Weighted clusters for the SU(3) Heisenberg model on a bond-depleted checkerboard lattice, J = (1, 0.3, 0.5)

SU(3) spins, each with three colours, sit on an infinite checkerboard lattice with 1/3 of its bonds removed. Its 2D cell has four sites (A, B1, B2, C), and B1(1,0) is B1 shifted by (1,0) cells. Each cell's eight bonds form three symmetry classes:
class 1, J₁ = 1: A–B1, A–B1(1,0), A–B2, A–B2(1,0) (making one-dimensional strands)
class 2, J₂ = 0.3: A–C, A–C(0,1) (making chains)
class 3, J₃ = 0.5: B1–B1(1,0), B2–B2(1,0) (making chains)
H = Σ J Pᵢⱼ counts each bond once. Pᵢⱼ swaps two sites' colours. Bound the ground-state energy per site, e.

Bounds are rounded outwards (lower ones down, upper ones up). Unless stated otherwise, gaps and percentages come from the printed numbers.

Let p₁, p₂, p₃ be the means of ⟨P⟩ over each class. Then e = p₁ + 0.15 p₂ + 0.25 p₃. The contents of Young diagrams with at most three rows show 4p₁ ≥ −2 on a four-arm star (A, B1, B2, B1(1,0), B2(1,0)), 2p₁ + 2p₃ ≥ −2 on a four-arm star (B1, A, A(−1,0), B1(1,0), B1(−1,0)) and 4p₁ + 2p₂ ≥ −2 on a six-arm star (A, B1, B2, C, B1(1,0), B2(1,0), C(0,1)). Multiplying by 0.1125, 0.125 and 0.075 and summing gives e ≥ −0.6250.

Any state bounds e from above. These repeat a unit along the given cell vectors, perhaps with commuting or disjoint gates on top, so that interval arithmetic can evaluate them on the infinite lattice.
optimized unit | repeated by | e ≤
eight unentangled spins | (2,0) (1,−1) | 10⁻⁶
one 10-site, one 9-site and one 1-site cluster | (4,−1) (1,1) | −0.4409
one 10-site, one 9-site and one 1-site cluster joined by four 3-site gates | (4,−1) (1,1) | −0.4727

For Anderson's cluster bound, spread one cell's total couplings, 4 for p₁, 0.6 for p₂ and 1 for p₃, over the matching terms in a cluster, to make an operator W. Averaged over its symmetry copies, ⟨W⟩ = 4e in the ground state, so e ≥ λ/4 for its lowest eigenvalue λ. The weights can be tuned, and other terms added with weights that cancel over equivalent places, since neither changes that average. These are five of 38 clusters tried with tuned weights, each the best trade-off of bound and simplicity in its size range, except IV, picked as a weaker contrast:
I, a triangle with three of its eight neighbours: A, B1, B1(1,0), C(0,1), B2, B2(1,0)
II, a class-1 bond with six of its seven neighbours: A, B1, B1(1,0), A(−1,0), B2, B2(1,0), B1(−1,0), C(0,1)
III, A with its six neighbours and two further sites: A, B1, B1(1,0), B2, B2(1,0), C, C(0,1), A(−1,0), B1(−1,0)
IV, C with its two neighbours and six further sites: C, A, A(0,−1), C(0,1), C(0,−1), B2, B1(0,−1), B2(1,0), B1(1,−1)
V, A with its six neighbours and four further sites: A, B1, B1(1,0), B2, B2(1,0), C, C(0,1), A(−1,0), A(1,0), B1(−1,0), B2(−1,0)

The table has certified lower bounds on e, with the number of free weights in brackets. The gap is from a row's best bound to the best trial state's energy, relative to 0.9394, that state's depth below the infinite-temperature energy 7/15.
cluster | sites | bonds by class | equal weights | tuned weights | added pair terms | added three-site terms | gap | seconds
I | 6 | 4+1+2 | −0.7348 | −0.7348 (2) | none free | −0.7348 (4) | 28% | 0.1
II | 8 | 7+1+3 | −0.7057 | −0.6084 (8) | −0.5929 (15) | −0.5899 (39) | 12% | 0.8
III | 9 | 7+2+3 | −0.6877 | −0.5924 (9) | −0.5758 (21) | −0.5722 (63) | 11% | 2
IV | 9 | 4+4+2 | −1.2085 | −1.2085 (1) | none free | none free | 78% | 0.2
V | 11 | 10+2+4 | −0.6102 | −0.5686 (5) | −0.5639 (14) | not run | 9.7% | 8
On V, tuned weights close 30% of the gap from −0.6102 and added pair terms 3.4%. The 8 sites of II beat the 9 of IV by 0.6186.

Number the sites of V from 1 to 11. Each row's terms share its weight evenly.
for | terms | equal weight | mean in a ground state of that W | tuned weight
p₁ | 1–2, 1–4 | 0.8 | −0.259 | 1.7
p₁ | 1–3, 1–5 | 0.8 | −0.030 | 1.24
p₁ | 2–8, 4–8 | 0.8 | −0.347 | 0.67
p₁ | 3–9, 5–9 | 0.8 | −0.816 | 0.35
p₁ | 8–10, 8–11 | 0.8 | −0.611 | 0.04
p₂ | 1–6, 1–7 | 0.6 | −0.527 | 0.6
p₃ | 2–3, 4–5 | 0.5 | −0.235 | 0.47
p₃ | 2–10, 4–11 | 0.5 | −0.713 | 0.53
Equal weights let p₁ be −0.816 on 3–9 but −0.030 on the equivalent 1–3. Tuning gives these two terms the weights 0.18 and 0.62, and both means become −0.452 in a mixture of the tuned W's lowest states. For the Young diagrams [5,3,3], [6,3,2], [5,4,2], [4,4,3], [7,2,2], W's lowest levels are −2.2744, −2.2743, −2.2699, −2.2595, −2.0600, and no other sector goes below the least of them. With these rounded weights, interval Cholesky factorization proves W ≥ −2.2745, so e ≥ −0.5687. The table's −0.5686 comes from a separate certificate, with the weights tuned to seven decimals.

That optimum still tells apart operators that the lattice makes equivalent. Added terms equalize the sets (a), (b) and (c) in turn, each the best of up to four tried, using five of the nine further free weights.
set | added terms | mean just before its turn | weight
(a) | P on 2–4 | 0.702 | −0.12
(a) | P on 3–5 | 0.826 | 0.1
(a) | P on 10–11 | 0.817 | 0.02
(b) | P on 1–10, 1–11 | 0.388 | 0.12
(b) | P on 2–9, 4–9 | 0.316 | −0.09
(b) | P on 3–8, 5–8 | 0.310 | −0.03
(c) | P on 1–8 | 0.621 | 0.07
(c) | P on 1–9 | 0.585 | −0.07
The eight earlier weights are now 1.61, 1.39, 0.56, 0.44, 0, 0.6, 0.48, 0.52. With this rounding, W ≥ −2.2580, so e ≥ −0.5645, a gain of 0.0042. With unrounded weights, the three steps bring 70%, 22% and 8% of the gain. The table's −0.5639 comes from a separate certificate, with all 14 free weights tuned to seven decimals.

The best lower bound is the table's entry for V with added pair terms, whose certificate isn't printed. So −0.5639 ≤ e ≤ −0.4727, which is 0.4727 to 0.5639 below the unentangled state's 0.
uncertified mean | optimum of cluster V | best trial state | difference × coefficient in e
p₁ | −0.4530 | −0.4330 | 0.0200
p₂ | 0.0229 | 0.1425 | 0.0179
p₃ | −0.4573 | −0.2445 | 0.0532
The last column adds up to 0.0911, which differs from cluster V's gap of 0.0912 owing to rounding.

Retuning cluster III, without added terms, at other values of J₂ gives these bounds, beside its uncertified means:
J₂ | e ≥ | p₁ | p₂ | p₃
−0.3 | −0.6992 | −0.47 | 0.70 | −0.49
−0.1 | −0.6370 | −0.49 | 0.53 | −0.49
0.1 | −0.6023 | −0.49 | 0.17 | −0.49
0.5 | −0.5957 | −0.44 | −0.09 | −0.54
0.7 | −0.6098 | −0.40 | −0.20 | −0.58
1.1 | −0.6858 | −0.20 | −0.56 | −0.73
Used as a trial state at another J₂, the original ground state has energy e + (0.5 p₂)(J₂ − 0.3), which can't be below that row's bound. Since e ≤ −0.4727, J₂ = 1.1 gives p₂ ≥ (−0.6858 + 0.4727)/0.4 ≥ −0.533 and J₂ = −0.3 gives p₂ ≤ (−0.6992 + 0.4727)/(−0.3) ≤ 0.755.